Casimir bounds for Fe₄Mn₂ as an offset stack of two triangles

Sites 1, 3, 4, 6 are Fe³⁺ (s = 5/2); sites 2, 5 are Mn³⁺ (s = 2). H = Σ J Sᵢ·Sⱼ over 9 bonds (model values, cm⁻¹):
J = 40 on 3–4
J = 20 on 1–2, 2–3, 2–4, 3–5, 4–5, 5–6
J = 10 on 1–3, 4–6
Bound E₀, the lowest of its 32,400 energies, by splitting H into solvable pieces.

Bounds are rounded outwards (lower ones down, upper ones up). Gaps, the slack and its shares come from the printed numbers.

If H is a sum of pieces, E₀ is at least the sum of their lowest eigenvalues. S(A) sums the spins on the sites A, so S(A)² = Σ s(s+1) + 2Σ Sᵢ·Sⱼ. Two such spins of sizes a and b, coupled to c (written a ⊗ b → c), have S(A)·S(B) = [c(c+1) − a(a+1) − b(b+1)]/2. Images are under (1 6)(2 5)(3 4).

Minimizing each bond, E₀ ≥ −6×20×2×(5/2 + 1) − 2×10×(5/2)×(5/2 + 1) − 40×(5/2)×(5/2 + 1) = −1365. That would need S₃·S(1,2,4,5) = −2×8.75 − 2×7 = −31.5, below its minimum −25.

A star is a site with some of its neighbours. A linear program shares the couplings among stars:
  10 S₃·S(1,2,4) ≥ −10×(5/2)×(7 + 1) = −200; likewise S₄·S(3,5,6)
  20 S₂·S(1,4) ≥ −20×2×(5 + 1) = −240; likewise S₅·S(3,6)
  10 S₃·S(2,4) ≥ −10×(5/2)×(9/2 + 1) = −137.5; likewise S₄·S(3,5)
Pairs in several pieces get their full J: 2×10 = 20 on 2–3; 4×10 = 40 on 3–4 (and pairs equivalent by symmetry). So E₀ ≥ −2×200 − 2×240 − 2×137.5 = −1155. No weights do better: ⟨Sᵢ·Sⱼ⟩ = −7 on 1–2, 5–6; −6.25 on 1–3, 4–6; −5 on 2–3, 2–4, 3–5, 4–5; −8.75 on 3–4 obeys all such inequalities at this energy. But it makes S(2,3,4)² = 23.5 + 2×(−2×5 − 8.75) = −14, below its minimum 0.

Adding triangles:
  5 S₃·S(1,4,5) ≥ −5×(5/2)×(7 + 1) = −100; likewise S₄·S(2,3,6)
  2.5 S(1,2,3)² ≥ 0; likewise S(4,5,6)²
  7.5 S(2,3,4)² ≥ 0; likewise S(3,4,5)²
  15 S₁·S₂ ≥ −15×2×(5/2 + 1) = −105; likewise S₅·S₆
Pairs in several pieces get their full J: 15 + 5 = 20 on 1–2, 2–3, 2–4; 2×5 = 10 on 1–3; 2×15 + 2×5 = 40 on 3–4 (and pairs equivalent by symmetry). Subtract the squares' s(s+1) terms, 40×8.75 + 20×6 = 470. So E₀ ≥ −2×100 − 2×105 − 470 = −880. Bicliques such as S(1,4)·S(2,3) gain nothing.

S(A)², S(B)² and S(A)·S(B) commute, so mixed pieces are solvable too, bonded or not:
  10 S₃·S(1,2,4,5) + 2.5 S(1,2,4,5)² is least at 5/2 ⊗ 5 → 5/2: 10×(−15) + 2.5×30 = −75 [2 images]
  −5 S(1,2)·S(4,5) + 7.5 S(1,2)² is least at 3/2 ⊗ 9/2 → 6: −5×6.75 + 7.5×3.75 = −5.625 [2 images]
  10 S₃·S(4,5) + 2.5 S(4,5)² is least at 5/2 ⊗ 9/2 → 2: 10×(−13.75) + 2.5×24.75 = −75.625 [2 images]
Pairs in several pieces get their full J: 15 + 5 = 20 on 1–2; 5 − 5 = 0 on 1–4, 1–5; 10 + 2×5 = 20 on 2–3; 2×10 + 5 − 5 = 20 on 2–4; 2×5 − 2×5 = 0 on 2–5; 4×10 = 40 on 3–4 (and pairs equivalent by symmetry). Subtract the squares' s(s+1) terms, 30×8.75 + 30×6 = 442.5. So E₀ ≥ −2×75 − 2×5.625 − 2×75.625 − 442.5 = −755.

Any state's mean energy bounds E₀ from above. A collinear state with 2, 3, 6 down frustrates 2–3, 4–5 and gives −250 − 4×100 − 2×62.5 + 2×100 = −575. In a coupled state Sᵢ acts as gᵢS(A) (projection theorem), with g = 1 at first. Joining A to B adds the energy K times the product S(A)·S(B), where K = Σ J gᵢgⱼ over the bonds between them:
  Align S(1,4) to 5: g = 1/2.
  Align S(3,6) to 5: g = 1/2.
  S(1,4) with S₂, 5 ⊗ 2 → 3: product (12 − 30 − 6)/2 = −12, K = 2×20×(1/2) = 20, energy −240; g scales by (30 − 12)/12 = 3/2 and −1/2.
  S(1,2,4) with S₅, 3 ⊗ 2 → 5: product (30 − 12 − 6)/2 = 6, K = 20×(3/4) = 15, energy 90; g scales by (12 + 6)/30 = 3/5 and 2/5.
  S(1,2,4,5) with S(3,6), 5 ⊗ 5 → 0: product (0 − 30 − 30)/2 = −30, K = 2×10×(9/20)×(1/2) + 20×(−3/10)×(1/2) + 40×(9/20)×(1/2) + 2×20×(2/5)×(1/2) = 18.5, energy −555.
So E₀ ≤ −240 + 90 − 555 = −705, with S = 0.

method | certified E₀ | relative gap to −725.69
9 bonds | ≥ −1365.00 | 88%
+ 32 stars | ≥ −1155.00 | 59%
+ 4 triangles | ≥ −880.00 | 21%
+ 3 bicliques | ≥ −880.00 | 21%
6 pieces as above | ≥ −755.00 | 4.0%
SDP, ⟨O†O⟩ ≥ 0 for O linear in the spins (9 moments, <0.1 s) | ≥ −818.33 | 13%
SDP, O quadratic (75 moments, <0.1 s) | ≥ −727.26 | 0.22%
collinear | ≤ −575.00 | 21%
coupled | ≤ −705.00 | 2.9%
diagonalization (blocks ≤ 470, 0.2 s) | −725.70 to −725.69 | 0

Uncertified ⟨Sᵢ·Sⱼ⟩, averaged over images, in the ground state (coupled state in brackets): −6.49 (−6.00) on 1–2, −5.74 (−6.75) on 1–3, 3.87 (4.50) on 2–3, −4.94 (−6.00) on 2–4, −7.70 (−6.75) on 3–4. The last split's slack, −725.69 + 755 = 29.31, divides among its pieces by how far their means in that state (from unrounded correlations) exceed their minima:
piece | mean | minimum | share with images
−5 S(1,2)·S(4,5) + 7.5 S(1,2)² | 1.3 | −5.625 | 47%
10 S₃·S(4,5) + 2.5 S(4,5)² | −70.3 | −75.625 | 36%
10 S₃·S(1,2,4,5) + 2.5 S(1,2,4,5)² | −72.6 | −75 | 16%
Rounding makes the shares total 99%.

Diagonalization finds S = 0 for the ground state. It puts other total spins, led by 1, above −715.61, so at least 10.08 cm⁻¹ higher.